Ground-space overlaps and the gap of a 5-state chain with a matrix-product ground state

On an infinite chain with the states |0⟩, |1⟩, |2⟩, |3⟩, |4⟩, Ω has amplitudes ⋯A(s₁)A(s₂)⋯, where
A(0) = [[1,0,1], [0,−1,0], [−2,0,−2]]
A(1) = [[0,1,0], [−1,0,−1], [0,1,0]]
A(2) = [[1,0,1], [0,−2,0], [2,0,−2]]
A(3) = [[0,1,0], [1,0,−2], [0,−1,0]]
A(4) = [[2,0,1], [0,−2,0], [2,0,1]]
In H = Σhᵢ, each h projects 2 adjacent sites on the kernel of their density matrix in Ω. Bound the bulk gap Δ.

All bounds are rounded outwards (lower ones down, upper ones up). Percentages come from the printed bounds.

The entries of A(s₁)A(s₂) give the 2-site states that occur in Ω:
(1,1): −|00⟩ + 3|02⟩ + 4|04⟩ − |11⟩ + |13⟩ − |20⟩ + 3|22⟩ + 4|24⟩ − |31⟩ + |33⟩ + 4|42⟩ + 6|44⟩
(1,2): 2|01⟩ − |10⟩ − 2|12⟩ − 2|14⟩ + 2|21⟩ − |30⟩ − 2|32⟩ − 2|34⟩ + 3|41⟩ + |43⟩
(1,3): −|00⟩ − |02⟩ + 2|04⟩ − |11⟩ − 2|13⟩ − |20⟩ − |22⟩ + 2|24⟩ − |31⟩ − 2|33⟩ + 3|44⟩
(2,1): |01⟩ − |03⟩ + |10⟩ − 3|12⟩ − 4|14⟩ + 2|21⟩ − 2|23⟩ + 5|30⟩ − 3|32⟩ − 2|34⟩ + 2|41⟩ − 2|43⟩
(2,2): |00⟩ + 2|02⟩ + 2|04⟩ − 2|11⟩ + 2|20⟩ + 4|22⟩ + 4|24⟩ − |31⟩ + 3|33⟩ + 2|40⟩ + 4|42⟩ + 4|44⟩
(2,3): |01⟩ + 2|03⟩ + |10⟩ + |12⟩ − 2|14⟩ + 2|21⟩ + 4|23⟩ + 5|30⟩ + 5|32⟩ − |34⟩ + 2|41⟩ + 4|43⟩
(3,1): 2|00⟩ − 6|02⟩ − 8|04⟩ − |11⟩ + |13⟩ + 6|20⟩ − 2|22⟩ + |31⟩ − |33⟩ + 4|42⟩ + 6|44⟩
(3,2): −4|01⟩ − |10⟩ − 2|12⟩ − 2|14⟩ + 4|23⟩ + |30⟩ + 2|32⟩ + 2|34⟩ + 3|41⟩ + |43⟩
(3,3): 2|00⟩ + 2|02⟩ − 4|04⟩ − |11⟩ − 2|13⟩ + 6|20⟩ + 6|22⟩ + |31⟩ + 2|33⟩ + 3|44⟩
They span 9 of 25 dimensions. Products of length 2 span all 3×3 matrices and 3 sites have exactly 9 zero-energy states. So on any longer stretch those differ only by their end indices, and Ω is the infinite chain's only one.

Lower bounds. Let εₘ be the least nonzero level of m consecutive terms with open ends. Terms more than 1 apart commute, so their products are ≥ 0, and ‖h‖ ≤ 1. Squaring the block and adding its translates, as Knabe did, then gives Δ ≥ (mεₘ − 1)/(m − 1), which no length below makes positive. A semidefinite program also looks for a γ for which H² − γH splits into positive m-term pieces and positive distant products, so Δ ≥ γ.
m | largest matrix | εₘ ≥ | unknowns in the program | γ | seconds
2 | 63 | 0.0801 | 72 | fails (≈ −0.44) | 0.09
3 | 313 | 0.0828 | – | not run | 0.1

The transfer map E(X) = ΣA(s)XA(s)ᵀ is [[6,4,2,4,3], [4,−2,0,2,−3], [2,−1,9,−1,5], [4,2,0,−2,−3], [12,2,2,2,9]] on X₁₁,X₁₃,X₂₂,X₃₁,X₃₃ and [[−7,0,−3,−5], [0,−7,−5,−3], [−2,−6,4,1], [−6,−2,1,4]] on X₁₂,X₂₁,X₂₃,X₃₂. From (x + 11)(x + 4)(x − 9)(x² + 4x − 29)(x⁴ − 24x³ + 119x² + 442x − 4064) = 0 its top eigenvalue is λ = 15.654, with left eigenvector L = [[1,0,0.2941], [0,0.4604,0], [0.2941,0,0.5317]] and right R = [[1,0,−0.1894], [0,2.102,0], [−0.1894,0,2.322]]. The next in modulus is −11, so the correlation length is 2.83.

Inner products of n-site ground states are entries of Eⁿ, here block by block:
E²: [[108,28,36,28,31], [−12,18,2,2,−15], [82,9,95,9,102], [−12,2,2,18,−15], [200,64,60,64,115]]; [[85,28,4,12], [28,85,12,4], [0,16,53,36], [16,0,36,53]]
E³: [[1316,458,602,458,615], [−168,−112,−36,−48,−221], [1978,437,1223,437,1585], [−168,−48,−36,−112,−221], [3212,970,1170,970,1551]]; [[−675,−244,−367,−457], [−244,−675,−457,−367], [−322,−502,168,149], [−502,−322,149,168]]
They fix δ = ‖G_XY G_YZ − G_XYZ‖, where G projects on the zero-energy states of adjacent stretches X, Y, Z. Following Fannes, Nachtergaele and Werner, cover the chain by blocks XY of m terms, s = |X| = |Z| sites apart. Each is at least εₘ(1 − G), and those projectors add up to an operator with gap at least 1 − 2δ. Averaging over the s placements gives Δ ≥ (s/m)εₘ(1 − 2δ):
2+1+2 sites: δ ≤ 0.809, no bound
2+2+2 sites: δ ≤ 0.508, no bound
Longer blocks need no diagonalization, as H_XYZ ≥ (H_XY + H_YZ)/2 has at least (1 − δ)/2 times the gap of its parts. On 2+2+2 sites δ ≤ 0.508, so ε₅ ≥ 0.0203. Then 3+3+3 sites have δ ≤ 0.366, so Δ ≥ (3/5)·0.0203·0.268 ≥ 0.00326.
Nachtergaele's martingale method instead sorts an excitation by the leftmost site Z at which it leaves the ground space. If YZ has n sites and m terms, X is infinite and δ√n < 1, then Δ ≥ εₘ(1 − δ√n)²/m:
∞+2+1 sites: δ ≤ 0.475, δ√3 ≤ 0.823, Δ ≥ 0.0801·0.177²/2 ≥ 0.00125
∞+3+1 sites: δ ≤ 0.338, δ√4 ≤ 0.676, Δ ≥ 0.0828·0.324²/3 ≥ 0.00289

One site has density matrix [[0.139,0,0.107,0,0.0123], [0,0.120,0,0.0532,0], [0.107,0,0.271,0,0.176], [0,0.0532,0,0.146,0], [0.0123,0,0.176,0,0.324]]. A single mode Σₓe^(ikx)(Oₓ − ⟨O⟩)Ω is orthogonal to Ω, so Δ is at most its energy f/S, where f and S are the Fourier sums over all x of ⟨O₀†HOₓ⟩ and of the connected Cₓ = ⟨O₀†Oₓ⟩. Cₓ and S come from unrounded values. The 9 best distinct bounds from the |s⟩⟨t|, with k the best multiple of π/2 or π/3 for each O:
O | ⟨O⟩ | C₀, C₁, C₂ | f | k | S | Δ ≤
|1⟩⟨2| | 0 | 0.271, −0.0147, 0.0141 | 0.3409 + 0.02107 cos k | π | 0.3891 | 0.822
|1⟩⟨4| | 0 | 0.324, −0.0444, 0.0296 | 0.3657 + 0.07946 cos k | π | 0.6134 | 0.467
|2⟩⟨1| | 0 | 0.120, −0.0147, 0.0141 | 0.1303 − 0.001676 cos k | π | 0.2379 | 0.555
|2⟩⟨3| | 0 | 0.146, 0.0397, 0.0224 | 0.1465 + 0.008809 cos k | 0 | 0.3272 | 0.475
|3⟩⟨2| | 0 | 0.271, 0.0397, 0.0224 | 0.2807 − 0.003278 cos k | 0 | 0.4525 | 0.614
|4⟩⟨1| | 0 | 0.120, −0.0444, 0.0296 | 0.0827 + 0.00869 cos k | π | 0.410 | 0.181
|4⟩⟨2| | 0.176 | 0.240, 0.0143, 0.0108 | 0.2510 − 0.03855 cos k | 0 | 0.2934 | 0.725
|4⟩⟨3| | 0 | 0.146, −0.00512, 0.00455 | 0.1432 − 0.02750 cos k | 0 | 0.1516 | 0.764
|4⟩⟨4| | 0.324 | 0.219, 0.0558, 0.0228 | 0.1973 − 0.02256 cos k | 0 | 0.4020 | 0.435
Optimizing a plane wave of one tensor that replaces the A's on 1, 2, 3 sites (36, 180, 900 parameters, 6 s) gives Δ ≤ 0.0348, 0.0295, 0.0286 at k = π.

So 0.00326 ≤ Δ ≤ 0.0286, a width of 89% of the upper bound. Overlapping blocks reach 11% of the upper bound, and the martingale method 10%.